Ground-state bootstrap of an anharmonic well in a magnetic field

A spinless particle of unit mass and charge moves in ℝ², with ħ = 1, in a uniform field B = 2 across the plane. H = ½(p − A)² + V, with A = ½B(−y, x) and
  V = −3(x² + y²) + (x² + y²)² − 0.5x²y² + 0.1(x² + y²)³ + 0.5x².
Bound the ground energy E₀ on both sides.

Bounds, including those on V and trial energies, are rounded outwards (lower ones down, upper ones up). Widths, growth factors and percentages come from the printed numbers, and keep two significant digits.

Expanded,
  H = 0.5p_x² + 0.5p_y² − xp_y + yp_x + 0.1x⁶ + 0.3x⁴y² + 0.3x²y⁴ + 0.1y⁶ + x⁴ + 1.5x²y² + y⁴ − 2x² − 2.5y².
Means are averaged over the symmetries (x, y) → (−x, −y); y → −y with complex conjugation. The equations of motion are
  i[H, x] = p_x + y
  i[H, y] = p_y − x
  i[H, p_x] = p_y − 0.6x⁵ − 1.2x³y² − 0.6xy⁴ − 4x³ − 3xy² + 4x
  i[H, p_y] = −p_x − 0.6x⁴y − 1.2x²y³ − 0.6y⁵ − 3x²y − 4y³ + 5y
and stationarity gives
  O = xy: ⟨xp_y⟩ + ⟨yp_x⟩ − ⟨x²⟩ + ⟨y²⟩ = 0
  O = xp_x: ⟨p_x²⟩ + ⟨xp_y⟩ + ⟨yp_x⟩ − 0.6⟨x⁶⟩ − 1.2⟨x⁴y²⟩ − 0.6⟨x²y⁴⟩ − 4⟨x⁴⟩ − 3⟨x²y²⟩ + 4⟨x²⟩ = 0
  O = yp_y: ⟨p_y²⟩ − ⟨xp_y⟩ − ⟨yp_x⟩ − 0.6⟨x⁴y²⟩ − 1.2⟨x²y⁴⟩ − 0.6⟨y⁶⟩ − 3⟨x²y²⟩ − 4⟨y⁴⟩ + 5⟨y²⟩ = 0
No operator lowers the ground energy, so ⟨O†[H, O]⟩ ≥ 0:
  O = x − iy: −⟨xp_y⟩ + ⟨yp_x⟩ + ⟨x²⟩ + ⟨y²⟩ + 1 ≥ 0
  O = p_x + ip_y: −⟨p_x²⟩ − ⟨p_y²⟩ + 0.6⟨x⁵p_y⟩ − 0.6⟨x⁴yp_x⟩ + 1.2⟨x³y²p_y⟩ − 1.2⟨x²y³p_x⟩ + 0.6⟨xy⁴p_y⟩ − 0.6⟨y⁵p_x⟩ + 4⟨x³p_y⟩ − 3⟨x²yp_x⟩ + 3⟨xy²p_y⟩ − 4⟨y³p_x⟩ − 4⟨xp_y⟩ + 5⟨yp_x⟩ + 1.8⟨x⁴⟩ + 3.6⟨x²y²⟩ + 1.8⟨y⁴⟩ + 7.5⟨x²⟩ + 7.5⟨y²⟩ − 4.5 ≥ 0
  O = p_x − ip_y: ⟨p_x²⟩ + ⟨p_y²⟩ − 0.6⟨x⁵p_y⟩ + 0.6⟨x⁴yp_x⟩ − 1.2⟨x³y²p_y⟩ + 1.2⟨x²y³p_x⟩ − 0.6⟨xy⁴p_y⟩ + 0.6⟨y⁵p_x⟩ − 4⟨x³p_y⟩ + 3⟨x²yp_x⟩ − 3⟨xy²p_y⟩ + 4⟨y³p_x⟩ + 4⟨xp_y⟩ − 5⟨yp_x⟩ + 1.8⟨x⁴⟩ + 3.6⟨x²y²⟩ + 1.8⟨y⁴⟩ + 7.5⟨x²⟩ + 7.5⟨y²⟩ − 4.5 ≥ 0
  O = p_x − ix: −⟨p_x²⟩ + ⟨xp_y⟩ − ⟨yp_x⟩ − 0.6⟨x⁶⟩ − 1.2⟨x⁴y²⟩ − 0.6⟨x²y⁴⟩ − 2.5⟨x⁴⟩ − 1.2⟨x²y²⟩ + 0.3⟨y⁴⟩ + 10⟨x²⟩ + 1.5⟨y²⟩ − 1.5 ≥ 0
  O = p_y − iy: −⟨p_y²⟩ + ⟨xp_y⟩ − ⟨yp_x⟩ − 0.6⟨x⁴y²⟩ − 1.2⟨x²y⁴⟩ − 0.6⟨y⁶⟩ + 0.3⟨x⁴⟩ − 1.2⟨x²y²⟩ − 2.5⟨y⁴⟩ + 1.5⟨x²⟩ + 11⟨y²⟩ − 2 ≥ 0
Products of x and p are Weyl-ordered.

The lowest Landau level and V ≥ −2.002, which a sum of squares proves, give E₀ ≥ −1.002. With mixed moments, H equals −0.7 + Σ v†Gv, where the positive pivots of G's Gaussian elimination show that it is a sum of squares:
  v = (y², x², 1), G = [0.957, 0.761, −1.1165; 0.761, 0.9366, −1.032; −1.1165, −1.032, 1.432], pivots ≈ 0.96, 0.33, 0.067
    v†Gv = 0.9366x⁴ + 1.522x²y² + 0.957y⁴ − 2.064x² − 2.233y² + 1.432
  v = (p_y, ip_x, iy³, xy², x³, iy, x), G = [0.5, −0.313, −0.173, 0, 0, −0.354, −0.5; −0.313, 0.5, 0, 0.259, 0.171, 0.5, 0.378; −0.173, 0, 0.1, −0.0918, −0.0607, 0.0215, 0.149; 0, 0.259, −0.0918, 0.3, 0.15, 0.237, −0.011; 0, 0.171, −0.0607, 0.15, 0.1, 0.157, 0.0317; −0.354, 0.5, 0.0215, 0.237, 0.157, 0.511, 0.414; −0.5, 0.378, 0.149, −0.011, 0.0317, 0.414, 0.577], pivots ≈ 0.50, 0.30, 0.0016, 0.079, 0.0036, 0.0032, 0.0071
    v†Gv = 0.5p_x² + 0.5p_y² − xp_y + yp_x + 0.1x⁶ + 0.3x⁴y² + 0.3x²y⁴ + 0.1y⁶ + 0.0634x⁴ − 0.022x²y² + 0.043y⁴ + 0.064x² − 0.267y² − 0.732
So E₀ ≥ −0.7.

By themselves, squares O†O with O above weight 3 add nothing, since their leading terms can't cancel. They count in the rows that impose both ⟨O†O⟩ ≥ 0 and ⟨O†[H, O]⟩ ≥ 0. The weights are 1 for x and y and 3 for each momentum. The table has the least and greatest ⟨H⟩ that the constraints allow, for all O up to a weight, from exactly checked semidefinite duals. The width between them is relative to E₀ − min V ≈ 2.07.

constraints | free moments | lower | upper | width | seconds
squares only | 17 | −0.63 | none | — | 0.02
both, weight 3 | 17 | −0.59 | 0.43 | 0.49 | 0.06
both, weight 4 | 30 | 0.006 | 0.30 | 0.14 | 0.1
both, weight 5 | 46 | 0.042 | 0.146 | 0.050 | 0.3
both, weight 6 | 63 | 0.064045 | 0.0676 | 0.0017 | 1
both, weight 7 | 87 | 0.06411170 | 0.06411223 | 2.6×10⁻⁷ | 3

A trial state with 46 oscillator states a mode gives E₀ ≤ 0.06411186. With constraints left out at weight 6, each bound's distance from the opposite end of the best interval, [0.06411170, 0.06411186], grows by the factor in brackets:

restriction | lower | upper
momenta appear in no product | −0.09 (×2300) | 0.42 (×100)
no product of two momenta | 0.050 (×210) | 0.137 (×21)
no O above weight 3 mixes variables | 0.042 (×330) | 0.23 (×48)
⟨O†[H, O]⟩ ≥ 0 only to weight 5, stationarity kept | 0.06400 (×1.7) | 0.082 (×5.1)
⟨O†O⟩ only to weight 5 | 0.0630 (×17) | 0.131 (×19)

With ⟨H⟩ at most the trial state's energy, the constraints bound other means, beside uncertified values.

mean of | certified at weight 6 | an optimum with squares only
L = xp_y − yp_x | [0.0394, 0.0407] | 0.63
x² + y² | [0.83662, 0.83718] | 1.25
x² − y² | [−0.16737, −0.16640] | −0.40
(x² + y²)² | [1.1268, 1.1279] | 1.57

The trial states (x + iy)ᵐ exp(−(x² + y²)/4v) have energies
  m = 0: 0.25/v − 4.5v + 7.5v² + 4.8v³ ≤ 0.261 at v = 0.34
  m = 1: 0.5/v − 1 − 9v + 22.5v² + 19.2v³ ≤ 0.441 at v = 0.27
At B = 0, weight 6 and a trial state put the ground energy in [−0.365871, −0.365857], so the diamagnetic shift is in [0.4299687, 0.4299829]. Keeping the zero-field state adds B²⟨x² + y²⟩/8 ≈ 0.4717, which is 9.7% above the shift's upper bound. In other fields, at weight 6:

B | E₀ | ⟨xp_y − yp_x⟩
1 | [−0.2524, −0.2473] | [0.0102, 0.0164]
3 | [0.425, 0.507] | [0.40, 1.21]
4 | [0.78, 0.93] | [0.87, 1.68]